Rydberg blockade on a 7×3 array, at detuning Δ = 2

21 atoms sit on a square grid of spacing 1:
  1  2  3
  4  5  6
  7  8  9
 10 11 12
 13 14 15
 16 17 18
 19 20 21
A radius of 2.1 blockades 78 pairs. No such pair may be doubly excited. In units of half the Rabi frequency, H = −Σ σˣᵢ − Δk on the allowed configurations, where k counts excited atoms and Δ = 2. Bound the lowest energy E₀.

Bounds, including those on Hψ/ψ, ⟨k⟩ and the cliques' levels, are rounded outwards (lower ones down, upper ones up). Widths come from the printed bounds.

Keeping the blockade only inside the cliques {1,3}, {2,4,5,6,8}, {7,10,11,13}, {9,12,15}, {14,16,17,18,20}, {19,21} enlarges the space, which can only lower the energy. Each clique is then a superatom whose drive grows as √size, with lowest level −(2 + √(4 + 4×5))/2 > −3.45, −(2 + √(4 + 4×4))/2 > −3.237, −(2 + √(4 + 4×3))/2 = −3 and −(2 + √(4 + 4×2))/2 > −2.733, so E₀ ≥ −2×3.45 − 3.237 − 3 − 2×2.733 = −18.603.

Off-diagonal elements are ≤ 0, so E₀ ≥ min Hψ/ψ for any ψ > 0 (Barta). The N(k) configurations with k excitations leave at most F(k) atoms free to be excited. Take ψ = 0.78ᵏ. Then Hψ/ψ (last column) is lowest for an excited set that leaves the most free:
k | N | such a set | its free atoms | F | −k/0.78 − 2k − 0.78F ≥
0 | 1 | {} | {1…21} | 21 | −16.38
1 | 21 | {1} | {6,8…21} | 15 | −14.99
2 | 132 | {1,6} | {10,11,13…21} | 11 | −15.15
3 | 275 | {1,6,10} | {15,17…21} | 6 | −14.53
4 | 162 | {1,6,10,15} | {19,20} | 2 | −14.69
5 | 14 | {1,6,10,15,19} | {} | 0 | −16.42
So this ψ gives E₀ ≥ −16.42. From above, ψ = 0.9ᵏ weights the rows by N×0.81ᵏ ≈ 1, 17.0, 86.6, 146, 69.7, 4.88. The unrounded weights give ⟨k⟩ ≥ 2.864, so E₀ ≤ −(2 + 2/0.9)⟨k⟩ ≤ −12.09.

Now let ψ be any function of k. Barta gives E₀ ≥ −14.91 if every ratio r(k) = ψ(k+1)/ψ(k) has F(k)r(k) ≤ 14.91 − 2k − k/r(k−1). Rounding each down:
  r(0) = 14.91/21 → 0.71
  r(1) = (14.91 − 2 − 1/0.71)/15 → 0.7667
  r(2) = (14.91 − 4 − 2/0.7667)/11 → 0.7546
  r(3) = (14.91 − 6 − 3/0.7546)/6 → 0.8223
  r(4) = (14.91 − 8 − 4/0.8223)/2 → 1.0227
and finally 14.91 − 10 − 5/1.0227 ≈ 0.021 ≥ 0. This is a tridiagonal eigenproblem with squared off-diagonals (k+1)F(k) = 21, 30, 33, 24, 10. Rayleigh's upper bound replaces F(k) by its mean (k+1)N(k+1)/N(k), giving 21, 2²×132/21 ≈ 25.1, 3²×275/132 ≈ 18.8, 4²×162/275 ≈ 9.43, 5²×14/162 ≈ 2.16.

Or each excited atom brings its own factor:
atoms | neighbours | factor | true occupation ≈
1, 3, 19, 21 | 1: {2,3,4,5,7} | 0.92 | 0.34
2, 20 | 2: {1,3,4,5,6,8} | 0.92 | 0.07
4, 6, 16, 18 | 4: {1,2,5,6,7,8,10} | 0.89 | 0.26
7, 9, 13, 15 | 7: {1,4,5,8,9,10,11,13} | 0.72 | 0.10
10, 12 | 10: {4,7,8,11,12,13,14,16} | 0.99 | 0.28
5, 17 | 5: {1,2,3,4,6,7,8,9,11} | 0.24 | 0.01
8, 14 | 8: {2,4,5,6,7,9,10,11,12,14} | 0.24 | 0.01
11 | 11: {5,7,8,9,10,12,13,14,15,17} | 0.78 | 0.13
Of the 605 configurations, none is worse than the first of these three:
  {1,8,15,16} excited, none free: −8 − 1/0.92 − 1/0.24 − 1/0.72 − 1/0.89 ≥ −15.767
  {2,7,14,19} excited, none free: −8 − 2/0.92 − 1/0.72 − 1/0.24 ≥ −15.730
  {3,7,14,19} excited, none free: −8 − 2/0.92 − 1/0.72 − 1/0.24 ≥ −15.730
So E₀ ≥ −15.767, against −16.42 with one factor.

Barta's and Rayleigh's bounds, each optimized separately, with parameters counted after symmetry and widths relative to the 2.9768 that driving provably gains below −10:
  ψ(k), from the two tridiagonal eigenvalues (5 parameters): [−14.9067, −12.2979], 88%
  a factor per excited atom (8 parameters): [−15.6940, −12.5174], 107%
  × a function of k (12 parameters): [−14.2993, −12.6420], 56%
  × a factor per free atom (20 parameters): [−13.4305, −12.8776], 19%
  × pair factors at distance 2 in the blockade graph (41 parameters): [−13.2081, −12.9138], 9.9%
  eigenvector (all 605 configurations): [−12.9769, −12.9768]

Eigenvectors also give E₀ ≥ −12.0961 at Δ = 1.75 and −13.9332 at 2.25. By concavity in Δ, the ground state's ⟨k⟩ lies between 4(12.9768 − 12.0961) = 3.5228 and 4(13.9332 − 12.9768) = 3.8256.